The equation of state of the Hubbard model on a chain with triangles, four-rings and four sites per cell

Spin-½ electrons move on an infinite one-dimensional lattice with sites A, B, C and D in each cell. Each cell's bonds, with the far end's cell offset in brackets, are of five types:
  α: A–C, C–A(1)
  β: A–D
  γ: B–C, C–B(1)
  δ: B–D
  ζ: B–B(1)
Coordination numbers are 3 for A, 5 for B, 4 for C, and 2 for D.

  H = −Σ_bonds t T_ij + Σ_sites U d_i,

with T_ij = Σ_σ (c†_iσ c_jσ + h.c.), n_i = n_i↑ + n_i↓ and d_i = n_i↑ n_i↓. Here t = 1 and U = 10. Let e(n) be the ground-state energy per site at n electrons per site. What do bounds on it prove about the chemical potential, the charge gap at n = 1/2 and phase separation?

Bounds are rounded outwards (lower ones down, upper ones up), and the lines' intercepts down. Percentages come from the printed numbers.

Lower bounds come from Anderson's argument. In a symmetry-averaged state equivalent terms have equal means, so one cell of H − μ Σ n_i has the same mean as any cluster operator h with the same total coefficient for each type of term. That mean is at least the lowest level of h over all particle numbers, or the sum of these if several clusters share h. The coefficients are optimized on the sites A0 B0 C0 D0 (I) and A0 B0 C0 B1 (II), and then on B0 C0 A1 B1 C1 D1 B2, there with T_ij and S_i·S_j allowed on further pairs (S_i the spin at i), in 1 s a point. Sites are named by position, so B1 is site B of cell 1. Upper bounds are from matrix-product states of bond dimension up to 56. The gap between the two is given relative to the energy that the upper bound gains over uncorrelated sites, filled at random so as to minimize just the on-site terms.

At n = 1/2, with sites numbered from 1 as listed, the coefficients on four sites, at μ = −0.78, round to
  h on I = −0.42 T_13 − T_14 + 0.09 T_23 − T_24 + 5.43 d_1 + 1.37 d_2 − 0.25 d_3 + 10 d_4 + 0.81 n_1 + 0.51 n_2 + 0.28 n_3 + 0.78 n_4.
  h on II = −1.58 T_13 − 2.09(T_23 + T_34)/2 − T_24 + 4.57 d_1 + 8.63(d_2 + d_4)/2 + 10.25 d_3 − 0.03 n_1 + 0.27(n_2 + n_4)/2 + 0.5 n_3.
With 0, 1, 2, … electrons the lowest levels are about 0.00, −0.726, −0.725, −0.726, −0.42, 1.00, 3.60, 10.21, 21.31 on I; 0.00, −2.23, −3.540, −3.28, −1.71, 2.26, 7.61, 13.54, 24.93 on II. The proved minima give e ≥ [−0.7261 − 3.5402 − 0.78 × 2]/4 ≥ −1.457.

The table's other lower bounds, including all those on 7 sites, come from separate certificates that are not shown. Unless stated otherwise, what follows uses the better lower bound in each row. Each certificate holds at every density, as a line of slope μ below e(n).
n | lower bound, 4 sites | lower bound, 7 sites | upper bound | uncorrelated sites | gap | the better bound's line
1/4 | −0.903 | −0.866 | −0.754 | 0 | 15% | −0.295 − 2.286n
1/2 | −1.457 | −1.046 | −0.993 | 0 | 5.3% | −1.091 + 0.09n
3/4 | −1.264 | −0.908 | −0.806 | 0 | 13% | −1.866 + 1.277n
1 | −0.787 | −0.431 | −0.362 | 0 | 19% | −5.252 + 4.821n
5/4 | 1.347 | 1.597 | 1.708 | 2.500 | 14% | −9.308 + 8.724n
3/2 | 3.789 | 3.945 | 4.008 | 5.000 | 6.4% | −12.023 + 10.645n
7/4 | 6.796 | 6.829 | 6.866 | 7.500 | 5.8% | −14.99 + 12.468n
Exactly, e(0) = 0 and e(2) = 10.

Since e is convex, its slopes on either side of n lie between those of any chords to a lower and a higher density. The best chords give:
  n = 1/4: μ ≥ (−0.866 − 0)/0.25 ≥ −3.47 and μ ≤ (−0.993 + 0.866)/0.25 ≤ −0.50
  n = 1/2: μ ≥ (−1.046 + 0.754)/0.25 ≥ −1.17 and μ ≤ (−0.806 + 1.046)/0.25 ≤ 0.96
  n = 3/4: μ ≥ (−0.908 + 0.993)/0.25 ≥ 0.34 and μ ≤ (−0.362 + 0.908)/0.25 ≤ 2.19
  n = 1: μ ≥ (−0.431 + 0.806)/0.25 ≥ 1.50 and μ ≤ (1.708 + 0.431)/0.25 ≤ 8.56
  n = 5/4: μ ≥ (1.597 + 0.362)/0.25 ≥ 7.83 and μ ≤ (4.008 − 1.597)/0.25 ≤ 9.65
  n = 3/2: μ ≥ (3.945 − 1.708)/0.25 ≥ 8.94 and μ ≤ (6.866 − 3.945)/0.25 ≤ 11.69
  n = 7/4: μ ≥ (6.829 − 4.008)/0.25 ≥ 11.28 and μ ≤ (10 − 6.829)/0.25 ≤ 12.69
The charge gap at n = 1/2, the jump of the slope, is at most 0.96 + 1.17 = 2.13. Chords cannot show that it is positive.

If two densities coexist, e is linear between them. That rules out these pairs, and any that enclose them:
  0 and 1/2: mixed with weights 1/2 and 1/2, they have energy at least −0.523, but e(1/4) ≤ −0.754;
  1/4 and 3/4: mixed with weights 1/2 and 1/2, they have energy at least −0.887, but e(1/2) ≤ −0.993;
  1/2 and 1: mixed with weights 1/2 and 1/2, they have energy at least −0.739, but e(3/4) ≤ −0.806;
  3/4 and 5/4: mixed with weights 1/2 and 1/2, they have energy at least 0.344, but e(1) ≤ −0.362;
  1 and 3/2: mixed with weights 1/2 and 1/2, they have energy at least 1.757, but e(5/4) ≤ 1.708;
  5/4 and 7/4: mixed with weights 1/2 and 1/2, they have energy at least 4.213, but e(3/2) ≤ 4.008;
  3/2 and 2: mixed with weights 1/2 and 1/2, they have energy at least 6.972, but e(7/4) ≤ 6.866.

At a given μ the density minimizes e − μn. A line a + sn and a trial value Φ of e − μn then require a + (s − μ)n ≤ Φ.
  At μ = 0.5 the state with n = 1/2 reaches −1.243, so n ≥ (−1.243 + 1.091)/(0.09 − 0.5) ≥ 0.37 and n ≤ (−1.243 + 1.866)/(1.277 − 0.5) ≤ 0.81.
  At μ = 3.5 the state with n = 1 reaches −3.862, so n ≥ (−3.862 + 1.866)/(1.277 − 3.5) ≥ 0.89 and n ≤ (−3.862 + 9.308)/(8.724 − 3.5) ≤ 1.05.
  At μ = 6.5 the state with n = 1 reaches −6.862, so n ≥ (−6.862 + 5.252)/(4.821 − 6.5) ≥ 0.95 and n ≤ (−6.862 + 9.308)/(8.724 − 6.5) ≤ 1.10.
  At μ = 9.5 the state with n = 3/2 reaches −10.242, so n ≥ (−10.242 + 9.308)/(8.724 − 9.5) ≥ 1.20 and n ≤ (−10.242 + 12.023)/(10.645 − 9.5) ≤ 1.56.